Barta's bound for the XXZ model on a 17-site fragment of the kagome lattice

For 17 spins 1/2, H = Σ (−SᵢˣSⱼˣ − SᵢʸSⱼʸ + 0.5 SᵢᶻSⱼᶻ) over 25 bonds: the path 4–5–…–8, the path 11–12–…–15, 1–2, 1–3, 2–3, 3–6, 3–7, 5–9, 6–9, 7–10, 8–10, 9–12, 9–13, 10–14, 10–15, 11–16, 12–16, 13–17, 14–17. Bound the lowest energy E with total Sᶻ = 1/2, and the step from E to the lowest energy with Sᶻ = 3/2.

Bounds are rounded outwards (lower ones down, upper ones up) unless marked “about”, and the stars' minima are rounded down. Errors and the step's range come from the printed bounds.

Every exchange element is −1/2, though the graph has odd loops, so E ≥ min Hψ/ψ for any ψ > 0 on the 24,310 configurations with 8 spins down. If a counts antiparallel bonds, ψ = 1 has Hψ/ψ = 3.125 − 0.75a. As a is at most 17 and averages 25×2×8×9/(17×16) = 225/17, −9.625 ≤ E ≤ −6.801.

Take ψ = tᵃ with t = 1.18. Exchanging an antiparallel bond's spins adds −½t^(the change in a) to the diagonal energy. The worst configuration at each a:
a | configurations | down spins of the worst | Hψ/ψ
17 | 2121 | {1,4,6,7,10,11,13,14} | −1.125 − ½(13 + t⁻¹ + 3t⁻²) ≥ −9.127
16 | 1780 | {1,4,5,7,10,11,13,14} | −0.875 − ½(2t + 12 + 2t⁻²) ≥ −8.774
15 | 4144 | {1,5,6,8,9,11,15,17} | −0.625 − ½(5t² + 10) ≥ −9.106
14 | 3604 | {1,3,6,8,9,12,13,15} | −0.375 − ½(t³ + 4t² + t + 7 + t⁻²) ≥ −8.431
13 | 3863 | {1,2,4,8,9,10,12,13} | −0.125 − ½(t⁴ + 7t² + t + 4) ≥ −8.558
12 | 3548 | {1,2,8,9,10,12,13,14} | 0.125 − ½(t⁴ + t³ + 7t² + 3) ≥ −8.040
11 | 1959 | {1,2,4,8,9,12,13,17} | 0.375 − ½(2t⁴ + 7t² + t + 1) ≥ −7.528
10 | 1833 | {3,6,7,8,9,12,13,17} | 0.625 − ½(2t⁴ + 2t³ + 6t²) ≥ −7.135
9 | 650 | {5…12} | 0.875 − ½(4t⁴ + 3t² + 2) ≥ −6.092
8 | 563 | {1,2,3,6,7,9,12,13} | 1.125 − ½(2t⁴ + 2t³ + 4t²) ≥ −5.242
7 | 124 | {4,7,8,10,11,12,15,16} | 1.375 − ½(5t⁴ + 2t²) ≥ −4.865
6 | 104 | {4…10,15} | 1.625 − ½(5t⁴ + t²) ≥ −3.919
5 | 9 | {4,7,8,10,13,14,15,17} | 1.875 − ½(4t⁴ + t²) ≥ −2.699
4 | 8 | {1…7,9} | 2.125 − ½(3t⁴ + t²) ≥ −1.480
So E ≥ −9.127. Raising t worsens the row a = 15, and lowering it a = 17. Numerically, those values of a hold 26% and 48% of the true state's weight.

For comparison, a star of d bonds with Sᶻ = m has its lowest level at −Δ/4 − ½√((d+1)²/4 + (Δ² − 1)m²) if |m| ≤ (d − 1)/2, where Δ = 0.5 is the zz coupling. Its polarized states, at Δd/4, lie higher. H is half the sum of the stars of 1, 2, 3 and 4 bonds around every site, with the minima −0.125 − 2/4, −0.125 − ½√(1.5² − 0.75×0.5²), −0.125 − 4/4 and −0.125 − ½√(2.5² − 0.75×0.5²), so E ≥ ½(−0.625 − 7×0.844 − 1.125 − 8×1.357) = −9.257.

The eigenvector certifies −8.12646 ≤ E ≤ −8.12645. Barta's and Rayleigh's bounds, each optimized, with parameters counted after symmetry and errors relative to that upper end:
  tᵃ (1 parameter): −9.121 (12%) and −7.897 (2.8%)
  a factor per bond and site (21 parameters, 0.4 s): −8.634 (6.2%) and −8.049 (0.95%)
  + pairs at distance 2 (36 parameters, 0.8 s): −8.372 (3.0%) and −8.114 (0.15%)
  + all pairs (57 parameters, 2 s): −8.252 (1.5%) and −8.1243 (0.026%)
Rayleigh's best t is about 1.370, and at its unrounded value Barta's bound is about −11.1.

With 7 spins down, such functions give [−8.038, −7.8736]. So by them alone the step lies between −8.038 + 8.1243 = 0.0863 and −7.8736 + 8.252 = 0.3784. That sector's eigenvector certifies [−7.87642, −7.87641], and the two eigenvectors narrow the difference to [0.25003, 0.25005].